A bound from hypervirial identities for a quartic potential in three dimensions

(a) A particle in three dimensions has H = −∇² + V with V = 2r⁴ + r²/4 + r/4 (ħ²/2m = 1). E₀ is its lowest energy. Bound E₀ from below using only the relations between the moments of an eigenstate.
(b) As in (a), with V = 2r⁴ + r²/4 + r/2.
(c) As in (a), with V = 2r⁴ + r²/4 + 2r.

Bounds are rounded outwards (lower ones down, upper ones up). Gaps and percentages come from the rounded numbers as printed.

(a) The ground state has no node, so work among radial states. Here ∇²ψ = ψ″ + 2ψ′/r, with weight r².

In an eigenstate the commutator of H with rⁿ⁺¹ d/dr averages to zero. Eliminating ψ′² by the equation of motion leaves E⟨rⁿ⟩ = ⟨rⁿV + rⁿ⁺¹V′/(2n + 2)⟩ − (n(n − 1)/4)⟨rⁿ⁻²⟩. A combination of these reads E⟨w⟩ = ⟨wU⟩, and if its weight w(r) is positive then E ≥ inf U.

Here
  n = 1: E⟨r⟩ = ⟨4r⁵ + 3r³/8 + 5r²/16⟩
  n = 2: E⟨r²⟩ = ⟨10r⁶/3 + r⁴/3 + 7r³/24 − 1/2⟩
  n = 3: E⟨r³⟩ = ⟨3r⁷ + 5r⁵/16 + 9r⁴/32 − 3r/2⟩
The weight w = r³ − 9r²/4 + 4r/3 = r(r − 9/8)² + 13r/192 gives wU = 3r⁷ − 15r⁶/2 + 271r⁵/48 − 15r⁴/32 − 5r³/32 + 5r²/12 − 3r/2 + 9/8, and
  r(12r² − 27r + 16)(U − 21/10) = 36r⁷ − 90r⁶ + 271r⁵/4 − 45r⁴/8 − 1083r³/40 + 617r²/10 − 258r/5 + 27/2 = (r − 1/2)²[r(r − 1)²(36r² + 18r + 19/4) + (33/8)(r − 5/2)² + 19r/80 + 9/8] + 16(r − 13/20)² + r/64 + 43/3200 ≥ 0
so E₀ ≥ 21/10 = 2.1.

Upper bound. The mean energy of any trial state is at least E₀. The state ψ = e^(−a²r²/2) has ⟨rⁿ⁺²⟩/⟨rⁿ⟩ = (n + 3)/(2a²) and ⟨r⟩ = 2/(√π·a), and kinetic energy 3a²/2. So ⟨H⟩ = 3a²/2 + 15/(2a⁴) + 3/(8a²) + 1/(2√π·a), which has a minimum near a = 1.49, and a = 3/2 gives E₀ ≤ 27/8 + 40/27 + 1/6 + 1/(3√π) < 5.212.

So 2.100 ≤ E₀ ≤ 5.212, a gap of 60% of the zero-point energy. Numerically (uncertified) E₀ ≈ 5.1585. On the same scale the lower bound misses it by 59%, and the upper by 1.0%.

(b) Here
  n = 1: E⟨r⟩ = ⟨4r⁵ + 3r³/8 + 5r²/8⟩
  n = 2: E⟨r²⟩ = ⟨10r⁶/3 + r⁴/3 + 7r³/12 − 1/2⟩
  n = 3: E⟨r³⟩ = ⟨3r⁷ + 5r⁵/16 + 9r⁴/16 − 3r/2⟩
The weight w = r³ − 35r²/16 + 5r/4 = r(r − 35/32)² + 55r/1024 gives wU = 3r⁷ − 175r⁶/24 + 85r⁵/16 − r⁴/6 − 155r³/192 + 25r²/32 − 3r/2 + 35/32, and
  r(16r² − 35r + 20)(U − 7/3) = 48r⁷ − 350r⁶/3 + 85r⁵ − 8r⁴/3 − 201r³/4 + 565r²/6 − 212r/3 + 35/2 = (r − 1/2)²[r(r − 1)²(48r² + 82r/3 + 11) + (27/2)(r − 29/18)² + 2857/540] + (4489/270)(r − 179/268)² ≥ 0
so E₀ ≥ 7/3 > 2.33.

Upper bound. The state ψ = e^(−a²r²/2) has ⟨rⁿ⁺²⟩/⟨rⁿ⟩ = (n + 3)/(2a²) and ⟨r⟩ = 2/(√π·a), and kinetic energy 3a²/2. So ⟨H⟩ = 3a²/2 + 15/(2a⁴) + 3/(8a²) + 1/(√π·a), which has a minimum near a = 1.50, and a = 3/2 gives E₀ ≤ 27/8 + 40/27 + 1/6 + 2/(3√π) < 5.40.

So 2.33 ≤ E₀ ≤ 5.40, a gap of 57% of the zero-point energy. Numerically (uncertified) E₀ ≈ 5.351. On the same scale the lower bound misses it by 56%, and the upper by 0.92%.

(c) Here
  n = 1: E⟨r⟩ = ⟨4r⁵ + 3r³/8 + 5r²/2⟩
  n = 2: E⟨r²⟩ = ⟨10r⁶/3 + r⁴/3 + 7r³/3 − 1/2⟩
  n = 3: E⟨r³⟩ = ⟨3r⁷ + 5r⁵/16 + 9r⁴/4 − 3r/2⟩
The weight w = r³ − 21r²/10 + 23r/20 = r(r − 21/20)² + 19r/400 gives wU = 3r⁷ − 7r⁶ + 393r⁵/80 + 31r⁴/20 − 143r³/32 + 23r²/8 − 3r/2 + 21/20, and
  r(20r² − 42r + 23)(U − 7/2) = 60r⁷ − 140r⁶ + 393r⁵/4 + 31r⁴ − 1275r³/8 + 409r²/2 − 221r/2 + 21 = (r − 1/2)²[(r − 1)²(60r³ + 40r² + 93r/4 + 1913/32) + (31/32)(r − 5)²] + r³/16 + 15r²/16 ≥ 0
so E₀ ≥ 7/2 = 3.5.

Upper bound. The state ψ = e^(−a²r²/2) has ⟨rⁿ⁺²⟩/⟨rⁿ⟩ = (n + 3)/(2a²) and ⟨r⟩ = 2/(√π·a), and kinetic energy 3a²/2. So ⟨H⟩ = 3a²/2 + 15/(2a⁴) + 3/(8a²) + 4/(√π·a), which has a minimum near a = 1.54, and a = 3/2 gives E₀ ≤ 27/8 + 40/27 + 1/6 + 8/(3√π) < 6.53.

So 3.50 ≤ E₀ ≤ 6.53, a gap of 47% of the zero-point energy. Numerically (uncertified) E₀ ≈ 6.485. On the same scale the lower bound misses it by 46%, and the upper by 0.69%.